A few dressed operators in place of all of T1 and T2: 10 electrons in 7 orbitals of FeCl⁺ at 1.83 Å

FeCl⁺, with its nuclei 1.83 Å apart along z. We keep 10 electrons in 7 localized RHF/def2-SVP orbitals, and freeze the other 32. Filled in the mean field: 1 = sp(Cl), 2 = dxy(Fe), 3 = px(Cl), 4 = py(Cl), 5 = σ(Fe–Cl). Empty: 6 = σ*(Fe–Cl), 7 = dyz(Fe).

H = Σ h_pq E_pq + ½ Σ (pq|rs)(E_pq E_rs − δ_qr E_ps), where E_pq = a_p†a_q + b_p†b_q, and a and b annihilate up and down electrons. Our bounds are for this finite model, defined by these rounded integrals, with h_pq = h_qp, (pq|rs) = (qp|rs) = (rs|pq) and all others zero. All energies are in millihartree.
h11 = −4719, h22 = −4186, h33 = −4398, h44 = −4431, h55 = −5003, h66 = −3158, h77 = −4177, h15 = −351, h16 = 68, h47 = 17, h56 = 363
(11|11) = 646, (11|22) = 228, (11|33) = 495, (11|44) = 467, (11|55) = 415, (11|66) = 237, (11|77) = 261, (22|22) = 912, (22|33) = 275, (22|44) = 313, (22|55) = 383, (22|66) = 462, (22|77) = 791, (33|33) = 513, (33|44) = 445, (33|55) = 473, (33|66) = 260, (33|77) = 297, (44|44) = 487, (44|55) = 481, (44|66) = 275, (44|77) = 341, (55|55) = 614, (55|66) = 321, (55|77) = 404, (66|66) = 334, (66|77) = 444, (77|77) = 807
(13|13) = 80, (14|14) = 67, (15|15) = 17, (16|16) = 13, (17|17) = 11, (23|23) = 1, (24|24) = 3, (25|25) = 2, (26|26) = 11, (27|27) = 32, (34|34) = 26, (35|35) = 57, (36|36) = 7, (37|37) = 3, (45|45) = 67, (46|46) = 7, (47|47) = 54, (56|56) = 40, (57|57) = 7, (67|67) = 15
(11|15) = −5, (11|16) = 38, (11|47) = −76, (11|56) = −76, (22|15) = −1, (22|16) = −42, (22|47) = 135, (22|56) = 55, (33|15) = 31, (33|16) = 2, (33|47) = −47, (33|56) = −72, (44|15) = 30, (44|16) = −3, (44|47) = −45, (44|56) = −63, (55|15) = 38, (55|16) = −20, (55|47) = −11, (55|56) = −80, (66|15) = 5, (66|16) = −23, (66|47) = 48, (66|56) = 14, (77|15) = 2, (77|16) = −39, (77|47) = 129, (77|56) = 41
(12|25) = −1, (12|26) = −1, (13|24) = 2, (13|27) = 1, (13|35) = 39, (13|36) = −6, (14|17) = −26, (14|23) = 2, (14|45) = 37, (14|46) = −5, (14|57) = −7, (14|67) = 1, (15|16) = −10, (15|47) = −8, (15|56) = −11, (16|47) = −12, (16|56) = −5, (17|23) = −1, (17|45) = −15, (17|46) = 1, (17|57) = 1, (17|67) = −3, (23|45) = 4, (23|67) = −1, (24|27) = 8, (24|35) = 4, (25|26) = 3, (25|34) = 2, (26|34) = 1, (27|35) = 3, (34|37) = −8, (35|36) = −12, (45|46) = −8, (45|57) = −3, (45|67) = 8, (46|57) = 5, (46|67) = 1, (47|56) = 31, (57|67) = 5

Can we bound the energy E of the lowest singlet to within 0.1 with a few well-chosen sums of cubic operators? The variational 2-RDM (two-electron reduced density matrix) lower bound, or bootstrap, is a semidefinite program. Its unknowns are the one- and two-body moments (expectation values), and it minimizes ⟨H⟩ under conditions that the true state meets. The moments that it finds, the minimizer, need not be those of any state. They can be taken real, and averaged over spin rotations and the changes of orbitals' signs that leave H unchanged. We start with the sum rules ⟨N⟩ = 10, ⟨E_pq N⟩ = 10⟨E_pq⟩ and ⟨S²⟩ = 0, and with ⟨O†O⟩ ≥ 0 for every O that removes two electrons (the P condition), adds two (Q) or moves one (G). The three-index conditions T1 and T2 are large, so we impose them only on a few chosen operators, such as eigenvectors of their matrices at the current minimizer. Each can give a separate inequality, or a row of a small matrix, which covers their combinations too. At each step we try further conditions, shortlist them by their results, and from that list keep the cheapest that meets the target, or else the cheapest that gains at least three quarters as much as the best.

For orbital 1, say, α1 = a1†a1, β1 = b1†b1, α1′ = 1 − α1, n1 = E11, m1 = 2 − n1, and z1 and d1 project on zero and double occupation. A configuration lists the number of electrons in each orbital. The upper bound comes from a trial state, here the lowest singlet eigenvector, at −27055.830. Its main configurations, with their weights rounded down, are 2222200 96.4%, 2022202 2.4%, 2221111 0.35%, 2220202 0.24%, 2221201 0.11%, 1221211 0.11%. Numbers are computed in floating point unless they are called proved. Proved bounds are rounded outwards. Unproved energies and gains can be off by 1 in their last digit, as we round them so that they add up. Working uses the printed numbers, an expectation value given without working uses the unrounded moments, and a 0 may be a small number rounded.

Step 1. P, Q and G give −27056.825, which leaves a gap of 0.995. We show a few of the moments, rounded, in units of 10⁻⁴. We mostly pick ones that differ a lot from the trial state's, or that a test below depends on.
moment | meaning | trial state | minimizer
n6 | electrons in σ*(Fe–Cl) | 94 | 157
m2m4 | holes in dxy(Fe) times holes in py(Cl) | 1 | 127
m2n7 | holes in dxy(Fe) times electrons in dyz(Fe) | 982 | 1108
m4n6 | holes in py(Cl) times electrons in σ*(Fe–Cl) | 56 | 174
n6n7 | electrons in σ*(Fe–Cl) times electrons in dyz(Fe) | 63 | 192
E62² | a pair from dxy(Fe) to σ*(Fe–Cl) | −205 | −716
E74² | a pair from py(Cl) to dyz(Fe) | −953 | −1227
Against the trial state, the minimizer changes the terms of H that move no electrons by +1.09. Among the others, it saves most on moving a pair from py(Cl) to dyz(Fe) (−1.48), then a pair from dxy(Fe) to σ*(Fe–Cl) (−0.56), then an electron from py(Cl) to dyz(Fe) (−0.49).
With K = n6 + n7 electrons excited, ⟨K(K − 1)⟩/⟨K⟩ would be 1 for double excitations alone. It is 1.01 in the trial state and 1.27 in the minimizer, whose excitations come in larger bunches.

Erdahl's T1 condition is ⟨O†O + OO†⟩ ≥ 0 for any sum O of products of three annihilators. The three-body terms cancel. T2 is like T1, but for products of a creator followed by two annihilators.
We count one eigenvector for each spin multiplet, and mark the quartets with a star. T1's lowest eigenvalues are −43, −34, −15, −12, −9.9, −8.2, −1.7, −0.1. T2's lowest eigenvalues are −62, −53, −52, −42, −41, −41, −36, −34*, −33*, −29, −27. The lowest eigenvector of T2 begins 0.42 b4†b7b4 − 0.40 a7†b7a7 − 0.39 a2†b7a2 − 0.38 b2†b7b2 + 0.33 a4†b7a4. These terms carry 74% of its weight, and on their own give ⟨O†O + OO†⟩ = 78, so the small terms are what makes it negative.

To find the numbered tests, we scan thousands of simple three-index inequalities at the minimizer, and pick a few that it breaks, favouring short ones with a large estimated gain.

(1) This tests the amplitude for moving a pair from py(Cl) to dyz(Fe) with the T1 operators u = a2a7b7 and v = a2a4b4, writing (u,v) for ⟨u†v + vu†⟩.
(u,u) = ⟨α2α7β7 + α2′α7′β7′⟩ = ⟨α2′ − α2′α7 − α2′β7 + α7β7⟩ = 277 − 277 − 277 + 285 = 8
(v,v) = ⟨α2α4β4 + α2′α4′β4′⟩ = ⟨1 − α2′ − α4′ − β4′ + α2′α4′ + α2′β4′ + α4′β4′⟩ = 10000 − 277 − 82 − 82 + 29 + 35 + 44 = 9667
(u,v) = ⟨a7†b7†b4a4⟩ = −613
For O = 17u + v, (O,O) = 289(8) + 9667 + 34(−613) = −8863, which is impossible. The trial state gives 1482.

T2′ extends T2 by letting each of its two squares add its own single annihilators, on any of the same orbitals, to O. Three sets in braces give the orbitals for each of O's three factors. Eigenvectors halfway to the trial state are taken at the mean of its moments and the minimizer's. Hastings's perturbative operators are [T, a_p] for empty p and [T†, a_p] for filled p, where T = ½ Σ (pi|qj) E_pi E_qj/(ε_i + ε_j − ε_p − ε_q), over filled i, j and empty p, q, has the double excitations of first-order perturbation theory, and ε is the diagonal of the Fock matrix.
A condition's cost is its number of Lagrange multipliers: one for an equation or inequality, and r(r + 1)/2 for each spin block with r rows, which makes 3724 for P, Q and G. Its gain is the rise in the bound when we add it and solve again.
condition | cost | gain
lowest T1 eigenvector | 1 | 0.382
(1) with any coefficients | 3 | 0.379
8 lowest T1 eigenvectors as separate inequalities | 8 | 0.508
9 lowest T2 eigenvectors as separate inequalities | 9 | 0.592
5 lowest T1 eigenvectors halfway to the trial state as one matrix | 15 | 0.624
9 lowest T2 eigenvectors as one matrix | 31 | 0.601
9 lowest T2 eigenvectors halfway to the trial state as one matrix | 31 | 0.738
8 lowest T1 eigenvectors as one matrix | 36 | 0.544
18 lowest T2 eigenvectors as one matrix | 106 | 0.625
T2 on {2,4}†{2,4}{4,7} | 126 | 0.656
T2′ on the commutators [H, a_p] | 231 | 0.000
T2′ on the perturbative operators | 231 | 0.000
We keep the 9 lowest T2 eigenvectors as separate inequalities, and the gap falls to 0.403.

Step 2. The unit is now 10⁻⁵.
moment | meaning | trial state | minimizer
m2 | holes in dxy(Fe) | 4935 | 5185
m4 | holes in py(Cl) | 1137 | 1080
z5 | σ(Fe–Cl) empty | 98 | 110
m2m4 | holes in dxy(Fe) times holes in py(Cl) | 6 | 130
E72² | a pair from dxy(Fe) to dyz(Fe) | −30709 | −31305

T1's lowest eigenvalues are −75, −55, −21, −5.8, −4.4, −3.9, −0.7, −0.2. T2's lowest eigenvalues are −116, −88, −80, −77, −74, −68, −64, −61*, −57, −46*, −43. The lowest eigenvector of T2 begins 0.49 a4†b2a2 + 0.45 b2†b7b2 + 0.45 a2†b7a2 − 0.28 b4†b7b4 − 0.21 a4†b7a4. These terms carry 77% of its weight, and on their own give ⟨O†O + OO†⟩ = 17649.

(2) This tests the spins and occupations of py(Cl), σ(Fe–Cl) and dyz(Fe) with the T2 operators u = b4†a4a7 and v = b5†a5a7.
(u,u) = ⟨α4β4′α7 + α4′β4α7′⟩ = ⟨α4′ − α4′β4′ − α4′α7 + β4′α7⟩ = 540 − 265 − 540 + 259 = −6, which is already impossible
(v,v) = ⟨α5β5′α7 + α5′β5α7′⟩ = ⟨α5′ − α5′β5′ − α5′α7 + β5′α7⟩ = 349 − 110 − 103 + 123 = 259
(u,v) = ⟨−a4†b5†b4a5⟩ = −24
For O = 10u + v, (O,O) = 100(−6) + 259 + 20(−24) = −821, which is impossible. The trial state gives 69.

To search for good orbitals for a type of condition, we estimate the gains of many choices, solve with up to three of the most promising, and list the best. Other candidates may just take the orbitals of a numbered test. In all we solve with 12 conditions, and list 10.
condition | cost | gain
lowest T1 eigenvector | 1 | 0.089
(2) with any coefficients | 3 | 0.009
8 lowest T1 eigenvectors as separate inequalities | 8 | 0.137
9 lowest T2 eigenvectors as separate inequalities | 9 | 0.162
4 lowest T1 eigenvectors halfway to the trial state as one matrix | 10 | 0.145
8 lowest T1 eigenvectors as one matrix | 36 | 0.150
9 lowest T2 eigenvectors as one matrix | 37 | 0.174
9 lowest T2 eigenvectors halfway to the trial state as one matrix | 37 | 0.239
9 lowest T2 eigenvectors in one matrix with those kept | 126 | 0.199
T2 on {2,4}†{2,7}{4,7} | 126 | 0.087
We keep the 9 lowest T2 eigenvectors halfway to the trial state as one matrix, and the gap falls to 0.164.

Step 3.
moment | meaning | trial state | minimizer
d7 | dyz(Fe) doubly occupied | 2722 | 2695
m2m4 | holes in dxy(Fe) times holes in py(Cl) | 6 | 95
m2n6 | holes in dxy(Fe) times electrons in σ*(Fe–Cl) | 133 | 278
m2n7 | holes in dxy(Fe) times electrons in dyz(Fe) | 9825 | 9844
E74 | an electron from py(Cl) to dyz(Fe) | 4074 | 4143

T1's lowest eigenvalues are −34, −15, −2.1, −2.0. T2's lowest eigenvalues are −39, −29, −28*, −26, −23*, −23, −22, −21, −21, −19, −17. The lowest eigenvector of T2 begins 0.43 a2†b2a2 + 0.42 b7†b7b2 + 0.40 a7†a7b2 + 0.34 b4†b4b2 + 0.30 a4†a4b2. These terms carry 73% of its weight, and on their own give ⟨O†O + OO†⟩ = 9573.

(3) This tests the amplitude for moving a pair from py(Cl) to dyz(Fe) with the T1 operators u = a2a7b7, v = a2b4a7 and w = a2a4b4.
(u,u) = ⟨α2α7β7 + α2′α7′β7′⟩ = ⟨α2′ − α2′α7 − α2′β7 + α7β7⟩ = 251
(v,v) = ⟨α2β4α7 + α2′β4′α7′⟩ = ⟨α7 + α2′β4′ − α2′α7 − β4′α7⟩ = 319
(w,w) = ⟨α2α4β4 + α2′α4′β4′⟩ = ⟨1 − α2′ − α4′ − β4′ + α2′α4′ + α2′β4′ + α4′β4′⟩ = 96674
(u,v) = ⟨b7†b4α2′ − b7†b4α7⟩ = 207
(u,w) = ⟨a7†b7†b4a4⟩ = −4840
(v,w) = ⟨−a7†a4 + a7†a4α2′ + a7†a4β4′⟩ = −2253
For O = 20u − 7v + w, (O,O) = 400(251) + 49(319) + 96674 − 280(207) + 40(−4840) − 14(−2253) = −7313, which is impossible. The trial state gives 7499.

We solve with 11 conditions, and list 10.
condition | cost | gain
lowest T1 eigenvector halfway to the trial state | 1 | 0.034
4 lowest T1 eigenvectors as separate inequalities | 4 | 0.036
(3) with any coefficients | 6 | 0.018
9 lowest T2 eigenvectors as separate inequalities | 9 | 0.036
4 lowest T1 eigenvectors as one matrix | 10 | 0.036
9 lowest T2 eigenvectors as one matrix | 31 | 0.036
9 lowest T2 eigenvectors halfway to the trial state as one matrix | 31 | 0.048
T1 on {2,4}{2,6,7}{4,6,7} | 181 | 0.032
T2′ on the perturbative operators | 231 | 0.004
9 lowest T2 eigenvectors in one matrix with those kept | 268 | 0.067
We keep the 9 lowest T2 eigenvectors in one matrix with those kept, and the gap falls to 0.097.

These three additions cost 314, and meet the target. Leaving out each addition in turn would lose 0.000, 0.000 and 0.067. So step 2's addition, the costliest that the target can spare, could now be dropped, which would save 37 and leave a gap of 0.097. For comparison, P, Q and G would leave 0.301 with all of T1 at a cost of 6958, or 0.010 with all of T2′ at a cost of 74781.

For the conditions that we kept, the Lagrange multipliers write H as a constant plus terms with nonnegative expectation values (a sum-of-squares certificate, too long to print). Rounding them and the trial state, checking in exact arithmetic and rounding the result outwards proves −27055.928 ≤ E ≤ −27055.830.
Evaluating the certificate in the trial state shows where the remaining gap is, rounded so as to add up: 0.001 in P, 0.023 in Q, 0.029 in G and 0.044 in step 3's addition. The other conditions have under 0.001 each.